Sum-rule bounds on the π polarizability of 2-aminopyrimidine

2-Aminopyrimidine, C₄H₅N₃, is the planar ring N–C(NH₂)–N–CH–CH–CH, numbered 1 to 6 in that order, with N7 on C2. The ring atoms lie on a circle in the yz plane, with z pointing from its centre to C2 and numbers increasing from +z towards +y, and outside bonds are radial (120° angles within substituents). Its bonds, and their symmetric copies, are N1–C2 = 1.34, N3–C4 = 1.33, C4–C5 = 1.40, C2–N7 = 1.35, N–H = 1.01 and C–H = 1.09 Å. Ĥ is the Coulomb Hamiltonian of 8 π electrons (42 more are frozen) in 7 orbitals: π₁² π₂² π₃² π₄² of Hartree–Fock (RHF) in cc-pVDZ, and the 3 virtual π combinations closest to the STO-3G space. Its rounded integrals define a finite-basis problem, not the continuum one. Energies are in Eh, with totals counted from E(RHF) = −317.762 Eh. The Fock levels are π₁ −0.587 (29% on C2), π₂ −0.462 (51% on N7), π₃ −0.410 (32% each on N1 and N3), π₄ −0.316 (36% on C5), π₅ 0.207 (32% each on C4 and C6), π₆ 0.244 (39% on C2) and π₇ 0.449 (19% on C2). Percentages are uncertified weights of orbitals on atoms and, below, of vectors in excitations i → a of the RHF determinant (only the largest are listed).

ψ is the lowest of 260 ¹A₁ states (in C₂v). An excited state n, at ω above it, has strength s = |⟨n|Z|ψ⟩|², where Z sums the electrons' coordinates. Bound α_zz = 2Σs/ω, and likewise α_yy, in atomic units, from the sums m_k = Σsωᵏ, which are expectation values in ψ, and a sharp floor under ω. Bounds are rounded outwards. Widths are taken from the printed bounds; other table entries, intermediate steps and diagnostics use unrounded values.

Z takes ψ into 259 excited ¹A₁ states, as 56% π₄ → π₆ and 31% π₃ → π₅. The lowest (77% π₄ → π₆) has ω ≥ Δ = 0.342. Both ψ and Δ come from an untimed diagonalization, and are then verified. The sums are m₀ = 5.78251, m₁ = 2.31167, m₂ = 0.963497 and m₃ = 0.433114. Putting every ω at Δ gives Unsöld's α_zz ≤ 2m₀/Δ = 11.565/0.342 ≈ 33.9. The mean is a₁ = m₁/m₀ = 0.39977, so by convexity α_zz ≥ 11.565/0.39977 ≈ 28.9. With the variance b₁² = m₂/m₀ − a₁² ≈ 0.00681, the worst case is a 2×2 matrix with elements a₁, b₁ and a* that has one level at Δ. That needs a* = 0.342 + 0.00681/(0.39977 − 0.342) ≈ 0.460, so α_zz ≤ 11.565/(0.39977 − 0.00681/0.4598) ≈ 30.1. From m₃ the true element is a₂ ≈ 0.8181, and 11.565/(0.39977 − 0.00681/0.8181) ≈ 29.54 is a lower bound again. In general the sums through m_2k fix k Lanczos steps, and α_zz = 2m₀/(a₁ − b₁²/(a₂ − b₂²/…)). As the derivatives of 1/ω alternate in sign, this is too low when cut off after a_k (Gauss), and too high when closed by the a* that puts a pole at Δ (Radau):
k | a_k | b_k | a* | α_zz ≥ | ≤ | width/middle
1 | 0.3998 | 0.08250 | 0.4598 | 28.9 | 30.1 | 4.1%
2 | 0.8181 | 0.3226 | 0.6325 | 29.54 | 29.71 | 0.57%
3 | 0.9364 | 0.4267 | 0.9410 | 29.643 | 29.675 | 0.11%
4 | 1.172 | 0.3884 | 0.9961 | 29.6667 | 29.6713 | 0.016%

The 4 steps take 0.8 ms. At k = 2, Gauss puts the rounded strengths 5.581 at 0.384 and 0.202 at 0.834, and Radau 2.760 at 0.342, 2.966 at 0.441 and 0.056 at 1.068. The uncertified spectrum's main lines are 2.24 at 0.343 (77% π₄ → π₆), 2.89 at 0.416 (64% π₃ → π₅) and 0.295 at 0.488 (42% π₂ → π₆). Radau's pole at Δ gives 54% of its bound, and the real level 44% of α_zz. The upper side has 20% of the unrounded slack. The oscillator strengths sum to 2m₁ = 4.62, against 8 active electrons.

Y takes ψ into 230 excited ¹B₂ states, as 45% π₄ → π₅, 35% π₃ → π₆ and 11% π₂ → π₅. The lowest (59% π₄ → π₅) has ω ≥ Δ = 0.239. Here m₀ = 4.004, so α_yy ≤ 8.008/0.239 ≈ 33.6, and then:
k | a_k | b_k | a* | α_yy ≥ | ≤ | width/middle
1 | 0.4375 | 0.09764 | 0.2870 | 18.3 | 19.9 | 8.4%
2 | 0.6620 | 0.3741 | 0.6123 | 18.92 | 19.28 | 1.9%
3 | 0.7938 | 0.3619 | 0.9604 | 19.166 | 19.241 | 0.39%
4 | 1.257 | 0.4361 | 0.8806 | 19.218 | 19.233 | 0.078%

By each table's last row, the difference α_zz − α_yy lies in [10.4337, 10.4533], and its sign is settled at k = 1. At a frequency ν < 0.342, 2/ω becomes 1/(ω − ν) + 1/(ω + ν). At k = 4, the ν² coefficient of α_zz lies in [204.66, 205.23], and α_zz(ν) in:
ν | k = 1 | k = 2 | k = 4
0.1 | [30.8, 32.5] | [31.66, 31.95] | [31.872, 31.885]
0.21 | [39.9, 45.3] | [41.9, 43.5] | [42.95, 43.11]
0.31 | [72.5, 138.7] | [83.9, 117.3] | [99.5, 110.7]